BC¹⁰⁺ at a bond length of 4, lowest δ state: a moment bootstrap for the energy, and which identities to add

An electron moves around two fixed nuclei on the z axis: A, of charge 6, at z = −2, and B, of charge 5, at z = 2. Its distances are a from A and b from B. E is the lowest level with angular momentum 2 about the z axis. In atomic units, without the constant Coulomb energy between A and B,
  H = −∇²/2 + V, with V = −6/a − 5/b.
A large variational calculation gives E ≈ −3.22190 (computed), and the continuum for this symmetry starts at 0. The task is to prove a lower bound without a basis set.

Use the prolate spheroidal coordinates λ = (a + b)/4 and μ = (a − b)/4, and let p = λ² − μ², so that λ ≥ 1, −1 ≤ μ ≤ 1 and V = μ/(2p) − 11λ/(2p). The lowest state is unique and has no nodes beyond those that its symmetry forces, so it is χ times a function of λ and μ, where χ = (x + iy)². As ∇²χ = 0, ∇²(χf) = χΔf, where Δf = ∇²f + 2∇χ·∇f/χ. Then
  |∇λ|² = (λ² − 1)/(4p), |∇μ|² = (1 − μ²)/(4p), ∇λ·∇μ = 0, Δλ = 3λ/(2p), Δμ = −3μ/(2p).

Let ψ be the lowest state, ⟨X⟩ the mean of X with weight |ψ|², and g = ∇ ln(ψ/χ). For any function f, ⟨f(H − E)⟩ = 0, which after integrating by parts reads
  ⟨f|g|²/2 + f(V − E) − Δf/4⟩ = 0.
For any vector field Y, integrating by parts gives
  ⟨Y·g + div Y/2⟩ = 0,
where div includes the weight |χ|², so that div(h∇v) = ∇h·∇v + hΔv. Here Y and ∇f must stay bounded near the charges, have no jumps, and grow at most like a power, so that no boundary term is left. The bootstrap keeps a few of these identities, forgets that they come from a wave function, and allows any probability distribution of the configuration and of g that satisfies them. The bound is the lowest energy of any allowed distribution. An identity that this distribution already satisfies can't improve it alone. One that it violates may not either, if other distributions tie with it. To prove a bound, add the identities with multipliers, so that f and Y become sums. Completing the square in g gives
  ⟨f(V − E) − Δf/4 + div Y/2 − |Y|²/(2f)⟩ ≤ 0, provided that f ≥ 0.
So if the function in these brackets is nowhere negative with E₀ in place of E, then (E − E₀)⟨f⟩ ≥ 0, and E ≥ E₀. “Proved” means that this was verified rigorously for all configurations by Bernstein subdivision. Proved bounds are rounded down, and the gaps and their percentages come from the bounds and E as printed. Limits are for ε → 0⁺, and a vanishing probability can still add to a mean that is large there. The distributions are rounded, so they meet even the kept identities only to within about 3% of their terms.

Each round scans a list of 28 simple identities for single additions, taking each f with its matching Y. It also looks for groups, by adding all the identities up to some degree and, if they gain, dropping the least useful in turn. It sets aside additions that gain too little, are numerically doubtful, or would bring more than 6 new identities or 17 in all. Of the rest it keeps the one with the largest estimate of ln(old gap/new gap)/(n + 1), even if another has a better bound. Here n is the number of identities added, and the gap is to the computed E. Any other additions shown are picked afterwards, and only if their bounds are worse and don't nearly tie. The tests on the distributions also come afterwards, and play no part in the choice.

Start with (1) and (2):
  (1) f = 1: ⟨|g|²⟩/2 + ⟨μ/p⟩/2 − 11⟨λ/p⟩/2 − E = 0.
  (2) Y = ∇λ: ⟨∇λ·g⟩ + 3⟨λ/p⟩/4 = 0.
With f = 1 and Y = 8∇λ, E ≥ −8 is proved, which leaves a gap of 4.8 to the computed E.
The allowed distribution with the lowest energy is about this one (computed), which no wave function has:
  probability 1 at λ = 1/ε + 1, μ = 0 (far away, in the midplane), with g = −8∇λ
  probability 5.3ε at λ = 1, μ = ε − 1 (at A), with g = −8∇λ

Round 1. Some of the candidate identities, tested on this distribution with E = −8:
  (3) Y = μ∇λ: ⟨μ∇λ·g⟩ + 3⟨λμ/p⟩/4 = 0.
    Here the left side is 0 − 1.99 ≈ −1.99.
  (4) Y = μ∇μ: ⟨μ∇μ·g⟩ + ⟨1/p⟩/8 − 7⟨μ²/p⟩/8 = 0.
    Here the left side is 0 + 0.33 − 2.32 ≈ −1.99.
  (5) Y = ∇μ: ⟨∇μ·g⟩ − 3⟨μ/p⟩/4 = 0.
    Here the left side is 0 + 1.99 ≈ 1.99.
Adding identities to those kept so far would give (computed):
  (3): no gain (meaning under about 1% of what is left to gain)
  (4): E ≥ −3.4
  (5): E ≥ −6.7
Keep (4). With f = 1 and Y = 4.6∇λ − 4.5μ∇μ, E ≥ −3.423 is proved, which leaves a gap of 0.20.
The allowed distribution with the lowest energy is about this one (computed), which no wave function has:
  probability 1 at λ = 1.38, μ = −0.68 (1.4 from A), with g = −4.6∇λ − 3.06∇μ

Round 2. Some of the candidate identities, tested on this distribution with E = −3.423:
  (5) as above.
    Here the left side is −0.285 + 0.354 ≈ 0.069.
  (6) f = μ: ⟨μ|g|²⟩/2 + 3⟨μ/p⟩/8 − 11⟨λμ/p⟩/2 + ⟨μ²/p⟩/2 − E⟨μ⟩ = 0.
    Here the left side is −1.42 − 0.18 + 3.58 + 0.16 − 2.33 ≈ −0.19.
  (3) as above.
    Here the left side is 0.490 − 0.488 ≈ 0.002.
  (7) f = μ²: ⟨μ²|g|²⟩/2 − ⟨1/p⟩/8 + 7⟨μ²/p⟩/8 − 11⟨λμ²/p⟩/2 + ⟨μ³/p⟩/2 − E⟨μ²⟩ = 0.
    Here the left side is 0.97 − 0.09 + 0.28 − 2.43 − 0.11 + 1.58 ≈ 0.20.
  (8) Y = μ²∇λ: ⟨μ²∇λ·g⟩ + 3⟨λμ²/p⟩/4 = 0.
    Here the left side is −0.334 + 0.332 ≈ −0.002.
  (9) Y = λ∇μ: ⟨λ∇μ·g⟩ − 3⟨λμ/p⟩/4 = 0.
    Here the left side is −0.394 + 0.488 ≈ 0.094.
Adding identities to those kept so far would give (computed):
  (7) and (8): E ≥ −3.322
  (9): E ≥ −3.355
  (5): E ≥ −3.351
  (3), (5) and (6): E ≥ −3.282
Keep (3), (5) and (6). Leaving one of them out would give, for example (computed):
  (5) and (6) alone: E ≥ −3.348
  (3) and (5) alone: E ≥ −3.351
  (3) and (6) alone: E ≥ −3.365
With f = 1 − 0.51μ and Y = (4.5 − 2.3μ)∇λ + (1.43 − 4.2μ)∇μ, E ≥ −3.283 is proved, which leaves a gap of 0.061.
The allowed distribution with the lowest energy is about this one (computed), which no wave function has:
  probability 0.71 at λ = 1.39, μ = −0.68 (1.4 from A), with g = −4.5∇λ − 3.18∇μ
  probability 0.29 at λ = 1.39, μ = 0.63 (1.5 from B), with g = −4.5∇λ + 1.79∇μ

Round 3. Some of the candidate identities, tested on this distribution with E = −3.283:
  (10) f = λμ: ⟨λμ|g|²⟩/2 + ⟨λμ²/p⟩/2 − 11⟨λ²μ/p⟩/2 − E⟨λμ⟩ = 0.
    Here the left side is −0.96 + 0.21 + 2.23 − 1.37 ≈ 0.11.
  (11) Y = λμ∇λ: ⟨λμ∇λ·g⟩ + 7⟨λ²μ/p⟩/8 − ⟨μ/p⟩/8 = 0.
    Here the left side is 0.305 − 0.354 + 0.026 ≈ −0.023.
  (12) Y = μ²∇μ: ⟨μ²∇μ·g⟩ + ⟨μ/p⟩/4 − ⟨μ³/p⟩ = 0.
    Here the left side is −0.075 − 0.052 + 0.105 ≈ −0.022.
Adding identities to those kept so far would give (computed):
  (10) and (11): no gain
  (12): E ≥ −3.258
Keep (12). With f = 1 − 0.23μ and Y = (4.47 − μ)∇λ + (1.67 − 3.97μ − 1.2μ²)∇μ, E ≥ −3.26 is proved, which leaves a gap of 0.038.
The allowed distribution with the lowest energy is about this one (computed), which no wave function has:
  probability 0.792 at λ = 1.39, μ = −0.58 (1.6 from A), with g = −4.46∇λ − 3.15∇μ
  probability 0.13 at λ = 1.39, μ = 0.61 (1.6 from B), with g = −4.49∇λ + 1.39∇μ
  probability 0.078 at λ = 1.4, μ = −1 (on the axis, 0.80 from A), with g = −4.45∇λ − 3.61∇μ

Round 4. Some of the candidate identities, tested on this distribution with E = −3.26:
  (9) as above.
    Here the left side is −0.335 + 0.332 ≈ −0.003.
  (13) f = μ³: ⟨μ³|g|²⟩/2 − 3⟨μ/p⟩/8 + 3⟨μ³/p⟩/2 − 11⟨λμ³/p⟩/2 + ⟨μ⁴/p⟩/2 − E⟨μ³⟩ = 0.
    Here the left side is −0.45 + 0.12 − 0.24 + 1.22 + 0.07 − 0.66 ≈ 0.06.
  (14) Y = μ³∇λ: ⟨μ³∇λ·g⟩ + 3⟨λμ³/p⟩/4 = 0.
    Here the left side is 0.168 − 0.167 ≈ 0.001.
  (8) as above.
    Here the left side is −0.293 + 0.292 ≈ −0.001.
  (15) f = λ: ⟨λ|g|²⟩/2 − 3⟨λ/p⟩/8 − 11⟨λ²/p⟩/2 + ⟨λμ/p⟩/2 − E⟨λ⟩ = 0.
    Here the left side is 2.73 − 0.34 − 7.04 − 0.22 + 4.53 ≈ −0.34.
  (16) Y = λ∇λ: ⟨λ∇λ·g⟩ + 7⟨λ²/p⟩/8 − ⟨1/p⟩/8 = 0.
    Here the left side is −0.96 + 1.12 − 0.08 ≈ 0.08.
Adding identities to those kept so far would give (computed):
  (9): no gain
  (8): no gain
  (15) and (16): E ≥ −3.256
  (13) and (14): E ≥ −3.249
Keep (13) and (14). Leaving one of them out would give, for example (computed):
  (13) alone: E ≥ −3.257
  (14) alone: no gain
With f = 1 − 0.07μ + 0.2μ³ and Y = (4.47 − 0.3μ + 0.9μ³)∇λ + (1.88 − 3.83μ − 2.2μ²)∇μ, E ≥ −3.25 is proved, which leaves a gap of 0.028.
The allowed distribution with the lowest energy is about this one (computed), which no wave function has:
  probability 0.503 at λ = 1.39, μ = −0.44 (1.9 from A), with g = −4.46∇λ − 3.1∇μ
  probability 0.42 at λ = 1.39, μ = −0.81 (1.2 from A), with g = −4.46∇λ − 3.72∇μ
  probability 0.077 at λ = 1.39, μ = 0.54 (1.7 from B), with g = −4.48∇λ + 0.83∇μ

Round 5. Some of the candidate identities, tested on this distribution with E = −3.25:
  (8) as above.
    Here the left side is −0.297 + 0.298 ≈ 0.001.
  (15) as above.
    Here the left side is 2.81 − 0.35 − 7.07 − 0.26 + 4.52 ≈ −0.35.
  (16) as above.
    Here the left side is −0.96 + 1.12 − 0.08 ≈ 0.08.
  (9) as above.
    Here the left side is −0.388 + 0.384 ≈ −0.004.
  (17) Y = λμ∇μ: ⟨λμ∇μ·g⟩ + ⟨λ/p⟩/8 − 7⟨λμ²/p⟩/8 = 0.
    Here the left side is 0.234 + 0.116 − 0.347 ≈ 0.003.
Adding identities to those kept so far would give (computed):
  (8): no gain
  (17): no gain
  (9), (15) and (16): E ≥ −3.2322
  (9): no gain
Keep (9), (15) and (16). Leaving one of them out would give, for example (computed):
  (15) and (16) alone: E ≥ −3.2403
  (9) and (15) alone: no gain
With f = 1 + 0.8063λ − 0.027μ + 0.46μ³ and Y = (4.02 + 4.1λ − 0.4μ + 2.2μ³)∇λ + (−0.09 + 3λ − 7.772μ − 4.9μ²)∇μ, E ≥ −3.2325 is proved, which leaves a gap of 0.011.
The allowed distribution with the lowest energy is about this one (computed), which no wave function has:
  probability 0.499 at λ = 1.37, μ = −0.43 (1.9 from A), with g = −4.63∇λ − 3.1∇μ
  probability 0.43 at λ = 1.36, μ = −0.81 (1.1 from A), with g = −4.67∇λ − 3.77∇μ
  probability 0.033 at λ = 1.42, μ = 0.56 (1.7 from B), with g = −4.53∇λ + 0.78∇μ
  probability 0.013 at λ = 4.3, μ = −1 (on the axis, 6.6 from A), with g = −4.92∇λ − 3.89∇μ
  probability 0.013 at λ = 1, μ = 0.5 (between A and B, 1.0 from B), with g = −4.43∇λ + 1.2∇μ
  probability 0.012 at λ = 3, μ = 1 (on the axis, 4.0 from B), with g = −4.7∇λ + 0.98∇μ
  probability 0.011ε at λ = 1/ε + 1, μ = 0 (far away, in the midplane), with g = −5.08∇λ − 3.72∇μ

Round 6. Some of the candidate identities, tested on this distribution with E = −3.2325:
  (18) f = λ²: ⟨λ²|g|²⟩/2 + ⟨1/p⟩/8 − 7⟨λ²/p⟩/8 − 11⟨λ³/p⟩/2 + ⟨λ²μ/p⟩/2 − E⟨λ²⟩ = 0.
    Here the left side tends to +∞.
  (19) Y = λμ²∇λ: ⟨λμ²∇λ·g⟩ + 7⟨λ²μ²/p⟩/8 − ⟨μ²/p⟩/8 = 0.
    Here the left side is −0.516 + 0.510 − 0.038 ≈ −0.044.
  (20) Y = λ²∇λ: ⟨λ²∇λ·g⟩ + ⟨λ³/p⟩ − ⟨λ/p⟩/4 = 0.
    Here the left side tends to −∞.
  (7) as above.
    Here the left side is 0.96 − 0.09 + 0.27 − 2.29 − 0.10 + 1.33 ≈ 0.08.
  (8) as above.
    Here the left side is −0.327 + 0.313 ≈ −0.014.
  (17) as above.
    Here the left side is 0.242 + 0.118 − 0.365 ≈ −0.005.
Adding identities to those kept so far would give (computed):
  (19): E ≥ −3.2319
  (18) and (20): E ≥ −3.2263
  (7) and (8): E ≥ −3.2295
  (17): E ≥ −3.2313
Keep (18) and (20). Leaving one of them out would give, for example (computed):
  (18) alone: E ≥ −3.2266
With f = 1 + 0.016λ − 0.104μ + 0.012λ² + 0.225μ³ and Y = (3.8252 + 0.7λ − 0.5μ − 0.06λ² + 1.1μ³)∇λ + (1.879 + 0.04λ − 4.098μ − 2.3μ²)∇μ, E ≥ −3.2265 is proved, which leaves a gap of 0.0046.
The allowed distribution with the lowest energy is about this one (computed), which no wave function has:
  probability 0.467 at λ = 1.33, μ = −0.45 (1.8 from A), with g = −4.47∇λ − 3.1∇μ
  probability 0.27 at λ = 1.79, μ = −0.77 (2.0 from A), with g = −4.57∇λ − 3.58∇μ
  probability 0.17 at λ = 1.21, μ = −0.83 (0.76 from A), with g = −4.39∇λ − 3.76∇μ
  probability 0.05 at λ = 1.24, μ = 0.53 (1.4 from B), with g = −4.43∇λ + 0.87∇μ
  probability 0.043 at λ = 1.82, μ = 0.55 (2.5 from B), with g = −4.58∇λ + 0.95∇μ

Round 7. Some of the candidate identities, tested on this distribution with E = −3.2265:
  (7) as above.
    Here the left side is 0.86 − 0.08 + 0.25 − 2.17 − 0.10 + 1.29 ≈ 0.05.
  (8) as above.
    Here the left side is −0.301 + 0.296 ≈ −0.005.
  (10) as above.
    Here the left side is −1.67 + 0.20 + 3.85 − 2.41 ≈ −0.03.
  (11) as above.
    Here the left side is 0.571 − 0.613 + 0.046 ≈ 0.004.
  (21) Y = λ²∇μ: ⟨λ²∇μ·g⟩ − 3⟨λ²μ/p⟩/4 = 0.
    Here the left side is −0.523 + 0.525 ≈ 0.002.
Adding identities to those kept so far would give (computed):
  (7) and (8): E ≥ −3.2248
  (10) and (11): E ≥ −3.2261
  (21): E ≥ −3.2259
Keep (7) and (8). Leaving one of them out would give, for example (computed):
  (8) alone: E ≥ −3.2260
  (7) alone: E ≥ −3.2257
With f = 1 − 0.002λ − 0.1303μ + 0.014λ² + 0.16μ² + 0.242μ³ and Y = (3.7348 + 0.7λ − 0.6μ − 0.07λ² + 0.7μ² + 1.1μ³)∇λ + (1.809 + 0.1λ − 3.7315μ − 1.53μ²)∇μ, E ≥ −3.2249 is proved, which leaves a gap of 0.0030.
One more round was tried, but did not end in a better proved bound.

With 16 identities, the gap is 0.063% of the first one, and 0.093% of the binding energy.